Rydberg blockade on a 16-site patch of the honeycomb lattice, at detuning Δ = 3

16 atoms sit on a triangular grid of spacing 1 (dots are empty):
   1   2   .   3   .
 4   .   5   6   .
   7   8   .   9  10
11   .  12  13   .
  14  15   .  16   .
A radius of 1.3 blockades 18 pairs: 1–2, 1–4, 2–5, 3–6, 4–7, 5–6, 5–8, 6–9, 7–8, 7–11, 8–12, 9–10, 9–13, 11–14, 12–13, 12–15, 13–16, 14–15. No such pair may be doubly excited. In units of half the Rabi frequency, H = −Σ σˣᵢ − Δk on the allowed configurations, where k counts excited atoms and Δ = 3. Bound the lowest energy E₀.

Bounds, including those on Hψ/ψ, ⟨k⟩ and the cliques' levels, are rounded outwards (lower ones down, upper ones up) unless marked ≈. Widths come from the printed bounds.

Keeping the blockade only inside the cliques {1,4}, {2,5}, {3,6}, {7,8}, {9,10}, {11,14}, {12,15}, {13,16} enlarges the space, which can only lower the energy. Each clique is then a superatom whose drive grows as √size, with lowest level −(3 + √(9 + 4×2))/2 > −3.562, so E₀ ≥ −8×3.562 = −28.496.

Off-diagonal elements are ≤ 0, so E₀ ≥ min Hψ/ψ for any ψ > 0 (Barta). The N(k) configurations with k excitations leave at most F(k) atoms free to be excited. Take ψ = 1.78ᵏ. Then Hψ/ψ (last column) is lowest for an excited set that leaves the most free:
k | N | such a set | its free atoms | F | −k/1.78 − 3k − 1.78F ≥
0 | 1 | {} | {1…16} | 16 | −28.48
1 | 16 | {3} | {1,2,4,5,7…16} | 14 | −28.49
2 | 102 | {3,10} | {1,2,4,5,7,8,11…16} | 12 | −28.49
3 | 335 | {3,9,16} | {1,2,4,5,7,8,11,12,14,15} | 10 | −28.49
4 | 612 | {1,3,5,7} | {9,10,12…16} | 7 | −26.71
5 | 626 | {2,4,8,11,15} | {3,6,9,10,13,16} | 6 | −28.49
6 | 341 | {2,3,4,8,11,15} | {9,10,13,16} | 4 | −28.5
7 | 86 | {1,3,5,7,12,14,16} | {9,10} | 2 | −28.5
8 | 7 | {1,3,5,7,9,12,14,16} | {} | 0 | −28.5
So this ψ gives E₀ ≥ −28.50. From above, ψ = 3.7ᵏ weights the rows by N×13.69ᵏ, mostly k = 5 (1.6%), k = 6 (11.8%), k = 7 (40.9%) and k = 8 (45.6%). The unrounded weights give ⟨k⟩ ≥ 7.3018, so E₀ ≤ −(3 + 2/3.7)⟨k⟩ ≤ −25.85.

Now let ψ be any function of k. Barta gives E₀ ≥ −28.47 if every ratio r(k) = ψ(k+1)/ψ(k) has F(k)r(k) ≤ 28.47 − 3k − k/r(k−1). Rounding each down:
  r(0) = 28.47/16 → 1.7793
  r(1) = (28.47 − 3 − 1/1.7793)/14 → 1.7791
  r(2) = (28.47 − 6 − 2/1.7791)/12 → 1.7788
  r(3) = (28.47 − 9 − 3/1.7788)/10 → 1.7783
  r(4) = (28.47 − 12 − 4/1.7783)/7 → 2.0315
  r(5) = (28.47 − 15 − 5/2.0315)/6 → 1.8347
  r(6) = (28.47 − 18 − 6/1.8347)/4 → 1.7999
  r(7) = (28.47 − 21 − 7/1.7999)/2 → 1.7904
and finally 28.47 − 24 − 8/1.7904 ≈ 0.0017 ≥ 0. This is a tridiagonal eigenproblem with squared off-diagonals (k+1)F(k) = 16, 28, 36, 40, 35, 36, 28, 16. Rayleigh's upper bound replaces F(k) by its mean (k+1)N(k+1)/N(k), giving 16, 2²×102/16 ≈ 25.5, 3²×335/102 ≈ 29.6, 4²×612/335 ≈ 29.2, 5²×626/612 ≈ 25.6, 6²×341/626 ≈ 19.6, 7²×86/341 ≈ 12.4, 8²×7/86 ≈ 5.21.

Barta's and Rayleigh's bounds, each optimized separately, with parameters counted after symmetry and widths relative to the 2.9911 that driving provably gains below −24:
  ψ(k), from the two tridiagonal eigenvalues (8 parameters): [−28.4694, −25.9080], 86%
  a factor per excited atom (10 parameters): [−28.4925, −26.9745], 51%
  × a function of k (17 parameters, 0.1 s): [−27.9510, −26.9746], 33%
  × a factor per free atom (25 parameters, 0.5 s): [−27.1096, −26.9893], 4.0%
  × pair factors at distance 2 in the blockade graph (37 parameters, 0.7 s): [−27.0532, −26.9895], 2.1%
  eigenvector (all 2126 configurations): [−26.9912, −26.9911]

With 37 parameters, the ψ found by minimizing ⟨H⟩ has min Hψ/ψ ≈ −32.09, while Barta's best ψ has ⟨H⟩ ≈ −26.90.

Eigenvectors also give E₀ ≥ −25.204 at Δ = 2.75 and −28.803 at 3.25. By concavity in Δ, the ground state's ⟨k⟩ lies between 4(26.9911 − 25.204) = 7.1484 and 4(28.803 − 26.9911) = 7.2476. So a measurement finds one of the 7 maximum independent sets with probability ≥ ⟨k⟩ − 7 ≥ 0.1484 (numerically 0.43).